Energy bounds for the spin-½ XX chain with bronze-mean bonds

An infinite chain has spins Sₙ of length ½ (ħ = 1). A bond of type A adds SˣₙSˣₙ₊₁ + SʸₙSʸₙ₊₁ to H, and one of type B adds 0.75 (SˣₙSˣₙ₊₁ + SʸₙSʸₙ₊₁). The letters are those of the infinite word that A → AAAB, B → A generates. Bound the ground-state energy per site, e.

Bounds are rounded outwards (lower ones down, upper ones up). Gaps come from the printed bounds.

The word begins AAABAAABAAABAAAABAAABAAA. The letter counts transform by [[3, 1], [1, 0]], with leading eigenvalue (3 + √13)/2, so A and B have frequencies (1 + √13)/6 and (5 − √13)/6. Counting longer words in the substituted ones gives theirs likewise. Share each term equally among the windows of three spins that hold it. H is the sum of the windows' operators, so e is at least the mean of their lowest levels.

bonds | frequency | operator | lowest level
AA | (−2 + √13)/3 | 0.5 (Sˣ₁Sˣ₂ + Sʸ₁Sʸ₂) + 0.5 (Sˣ₂Sˣ₃ + Sʸ₂Sʸ₃) | −√2/4 ≈ −0.3536
AB | (5 − √13)/6 | 0.5 (Sˣ₁Sˣ₂ + Sʸ₁Sʸ₂) + 0.375 (Sˣ₂Sˣ₃ + Sʸ₂Sʸ₃) | −0.3125
BA | (5 − √13)/6 | 0.375 (Sˣ₁Sˣ₂ + Sʸ₁Sʸ₂) + 0.5 (Sˣ₂Sˣ₃ + Sʸ₂Sʸ₃) | −0.3125

So e ≥ −0.3345.

On five spins equal shares give −0.3231. Shares may depend on the word, if they still add up along the chain. These optimized and rounded ones do better:

bonds | frequency | operator | lowest level
AAAA | (−7 + 2√13)/3 | 0.2 (Sˣ₁Sˣ₂ + Sʸ₁Sʸ₂) + 0.3 (Sˣ₂Sˣ₃ + Sʸ₂Sʸ₃) + 0.3 (Sˣ₃Sˣ₄ + Sʸ₃Sʸ₄) + 0.2 (Sˣ₄Sˣ₅ + Sʸ₄Sʸ₅) | −(2 + √22)/20 ≈ −0.3345
AAAB | (5 − √13)/6 | 0.2 (Sˣ₁Sˣ₂ + Sʸ₁Sʸ₂) + 0.4 (Sˣ₂Sˣ₃ + Sʸ₂Sʸ₃) + 0.5 (Sˣ₃Sˣ₄ + Sʸ₃Sʸ₄) + 0.15 (Sˣ₄Sˣ₅ + Sʸ₄Sʸ₅) | −0.4223
AABA | (5 − √13)/6 | 0.1 (Sˣ₁Sˣ₂ + Sʸ₁Sʸ₂) + 0.2 (Sˣ₂Sˣ₃ + Sʸ₂Sʸ₃) + 0.2 (Sˣ₃Sˣ₄ + Sʸ₃Sʸ₄) + 0.1 (Sˣ₄Sˣ₅ + Sʸ₄Sʸ₅) | −0.2
ABAA | (5 − √13)/6 | 0.1 (Sˣ₁Sˣ₂ + Sʸ₁Sʸ₂) + 0.2 (Sˣ₂Sˣ₃ + Sʸ₂Sʸ₃) + 0.2 (Sˣ₃Sˣ₄ + Sʸ₃Sʸ₄) + 0.1 (Sˣ₄Sˣ₅ + Sʸ₄Sʸ₅) | −0.2
BAAA | (5 − √13)/6 | 0.2 (Sˣ₁Sˣ₂ + Sʸ₁Sʸ₂) + 0.5 (Sˣ₂Sˣ₃ + Sʸ₂Sʸ₃) + 0.4 (Sˣ₃Sˣ₄ + Sʸ₃Sʸ₄) + 0.2 (Sˣ₄Sˣ₅ + Sʸ₄Sʸ₅) | −(2 + 3√5)/20 ≈ −0.4354

So e ≥ −0.3159.

From above, cut the chain into blocks in symmetrized ground states, so that cut bonds average to zero. For example, open blocks have ground energies −0.500 for A, −0.375 for B, −1.118 for AAA, −1.008 for AAB and −1.068 for ABA. Optimized cuts give e ≤ −0.235 for blocks of up to 2 spins, −0.266 for 4, −0.277 for 6, −0.283 for 8, −0.288 for 10, −0.289 for 12 and −0.292 for 14. With up to six, the main blocks are AAA (39% of the spins), AAAA (35%) and ABAAA (13%). After 6 substitutions A and B become blocks of 1549 and 469 spins that tile the chain with the frequencies of A and B. On them, matrix-product states of bond dimension 16 have energies of at most −466.577 and −141.223, so the mean energy over the mean length gives e ≤ −0.3012.

In the optimized lower bounds below, each window may pass to the next any operator on their common spins, which can beat the shares printed above. A gap is the distance to −0.3012, as a fraction of |e| ≈ 0.3012.

spins | words | equal shares | gap | optimized | gap | time
3 | 3 | −0.3345 | 11% | −0.3345 | 11% | 0.09 s
4 | 4 | −0.352 | 17% | −0.334 | 11% | 0.1 s
5 | 5 | −0.3231 | 7.3% | −0.3151 | 4.6% | 0.2 s
6 | 6 | −0.331 | 9.9% | −0.315 | 4.6% | 0.8 s
7 | 7 | −0.318 | 5.6% | −0.3089 | 2.6% | 7 s

Hence −0.3089 ≤ e ≤ −0.3012. The lower bound comes from the optimized windows of seven spins in this table, by a separate certificate that is not printed.